Lower bounds from smaller clusters, for π⁺ μ⁺ μ⁻ μ⁻

Four point charges move in continuous three-dimensional space, with H = Σ pᵢ²/2mᵢ + Σᵢ<ⱼ qᵢqⱼ/rᵢⱼ and ħ = 1. Particles 1 to 4 are π⁺, μ⁺, μ⁻, μ⁻, with charges +1, +1, −1, −1 and masses 1.321, 1, 1, 1 in muon masses, so that energies are in muonic hartree. Only Coulomb forces act, and nothing decays. E is the bottom of the spectrum, at zero total momentum, with identical particles symmetric in space. Labels such as 13 name groups of particles. Bound E by splitting H.

Bounds are rounded outwards (lower ones down, upper ones up). Gaps, and percentages of them, come from the printed numbers.

If H is split into pieces, E is at least the sum of their ground energies. An attraction −g/r with kinetic energy νk²/2, where the momentum k is conjugate to the separation, has the ground energy −g²/(2ν). An isolated pair has ν = 1/mᵢ + 1/mⱼ:
attracting pairs | g | ν | energy alone
13, 14 | 1 | 1/1.321 + 1 | −0.2846
23, 24 | 1 | 2 | −0.25

Drop the repulsions (12, 34) and divide each particle's kinetic energy equally among its attractions. Rounded down, the pairs get ν₁₃ = ν₁₄ = 0.8785; ν₂₃ = ν₂₄ = 1, so E ≥ −½[2 × 1/0.8785 + 2 × 1/1] ≥ −2.1384. Better, particle 1 gives 0.5 to 13 and 0.5 to 14; 2 gives 0.5 to 23 and 0.5 to 24; 3 gives 0.56 to 13 and 0.44 to 23; 4 gives 0.56 to 14 and 0.44 to 24. Then ν₁₃ = ν₁₄ = 0.9385; ν₂₃ = ν₂₄ = 0.94, and E ≥ −½[2 × 1/0.9385 + 2 × 1/0.94] ≥ −2.1294.

At zero total momentum p₁ can be eliminated, and any combination Σcₙpₙ with cⱼ − cᵢ = 1 (and c₁ = 0) is conjugate to the separation of i and j. A semidefinite program picks
k₁₃ = 0.538p₂ + p₃ + 0.356p₄, ν₁₃ = 1.319
k₁₄ = 0.538p₂ + 0.356p₃ + p₄, ν₁₄ = 1.319
k₂₃ = −0.594p₂ + 0.406p₃ − 0.16p₄, ν₂₃ = 1.407
k₂₄ = −0.594p₂ − 0.16p₃ + 0.406p₄, ν₂₄ = 1.407
To three decimals, Σνk² is 1.756p₂² + 1.754p₃² + 1.754p₄² + 1.513p₂·p₃ + 1.513p₂·p₄ + 1.513p₃·p₄, and twice the kinetic energy is 1.757p₂² + 1.757p₃² + 1.757p₄² + 1.514p₂·p₃ + 1.514p₂·p₄ + 1.514p₃·p₄. Unrounded, the latter minus the former is positive semidefinite. So E ≥ −½[2 × 1/1.319 + 2 × 1/1.407] ≥ −1.4689.

A triple can also keep part of a repulsion. Each takes a positive part of the kinetic form, which fixes its three ν (rounded here, with their shares of the isolated values; the rest of each is spent in triples that lack that pair). Its energy is at least inf (hφ)/φ for its Hamiltonian h and any φ > 0 (Barta). Here log φ is a polynomial of 255 terms in compactified distances, and Bernstein expansions verify the infimum. With optimized shares:
134: potential −0.54/r₁₃ − 0.54/r₁₄ + 0.57/r₃₄, with ν₁₃ = 0.8892 (51%), ν₁₄ = 0.8892 (51%), ν₃₄ = 0.1544 (7.7%). Its pair 13 alone would have −0.1640, and the triple is above −0.17505.
234: potential −0.45/r₂₃ − 0.45/r₂₄ + 0.43/r₃₄, with ν₂₃ = 0.8801 (44%), ν₂₄ = 0.8801 (44%), ν₃₄ = 0.0864 (4.3%). Its pair 23 alone would have −0.1150, and the triple is above −0.13417.
123 (and likewise 124): potential −0.46/r₁₃ − 0.55/r₂₃ + 0.5/r₁₂, with ν₁₃ = 0.8251 (47%), ν₂₃ = 1.0435 (52%), ν₁₂ = 0.1066 (6.1%). Its pair 23 alone would have −0.1449, and the triple is above −0.15484.
So E ≥ −0.17505 − 0.13417 − 2 × 0.15484 ≥ −0.6189.

Alternatively, keep all six forces. At each distance R of its nuclei, a hydrogen molecule's electrons lie above the clamped curve W(R), which includes 1/R and is bounded below separately. Let −ε(s) be the resulting lower bound on the nuclear motion sk²/2 + W, so that ε(0) = 1.1746. Let 3 and 4 play the molecule's electrons, with an inverse mass of at least a = 1, and keep only the relative motion of 1 and 2, whose inverse masses, rounded down, add up to ν = 1.757. Scaling gives s = ν/a ≥ 1.7, and E ≥ −ε/a = −1.0118/1 ≥ −1.0118. Better, give a share θ of the whole potential to this molecule, with a = 0.9772, and the rest to a second, of opposite charges, in which 1 and 2 play the electrons, with inverse mass b = 0.757. What is left lets the nuclei vibrate with s = (1.757 − 2b)/a ≥ 0.24 and (2 − 2a)/b ≥ 0.06. So E ≥ −1.0528θ²/a − 1.1066(1 − θ)²/b, whose maximum, near θ = 0.576, is at least −0.6203. The value ε = 1.0118 isn't set by the well, but is all that is proved about W beyond R = 170.

From above, 200 correlated Gaussians give E ≤ −0.5518, in ball arithmetic. Relative to that energy:
pieces | E ≥ | gap | seconds
pairs, equal shares | −2.1384 | 288% | –
pairs, tuned shares | −2.1294 | 286% | –
pairs, mixed momenta | −1.4689 | 166% | 0.03
triples | −0.6189 | 12% | 81
one hydrogen molecule | −1.0118 | 83% | –
two hydrogen molecules | −0.6203 | 12% | –
Thus −0.6189 ≤ E ≤ −0.5518, from the row for triples. Triples close 93% of the gap that pairs leave.

The rest is uncertified. The triples' own trial energies add up to −0.6163, so up to about 3.9% of their gap comes from bounding them, and the rest from the splitting. With the repulsions dropped, the best triples would give about −1.43. In the Gaussian state the repulsion is 0.237 (12) and 0.236 (34), or 52% of the pairs' gap of 0.9171. Each triple's mean in that state exceeds its bound. The last column is the loss, relative to |E|, of the best splitting without that triple and its copies.
triple | mean | excess, over all copies | loss without it
134 | −0.15768 | 0.01737 | 21%
234 | −0.11745 | 0.01672 | 17%
123 (×2) | −0.13836 | 0.03296 | 63%

The relaxations' optimal ⟨1/r⟩, beside the Gaussian state's:
pairs | coupling | pairs' optimum | triples' optimum | Gaussians
12 | +1 | dropped | 0.23 | 0.237
13, 14 | −1 | 0.758 | 0.44 | 0.414
23, 24 | −1 | 0.711 | 0.40 | 0.374
34 | +1 | dropped | 0.22 | 0.236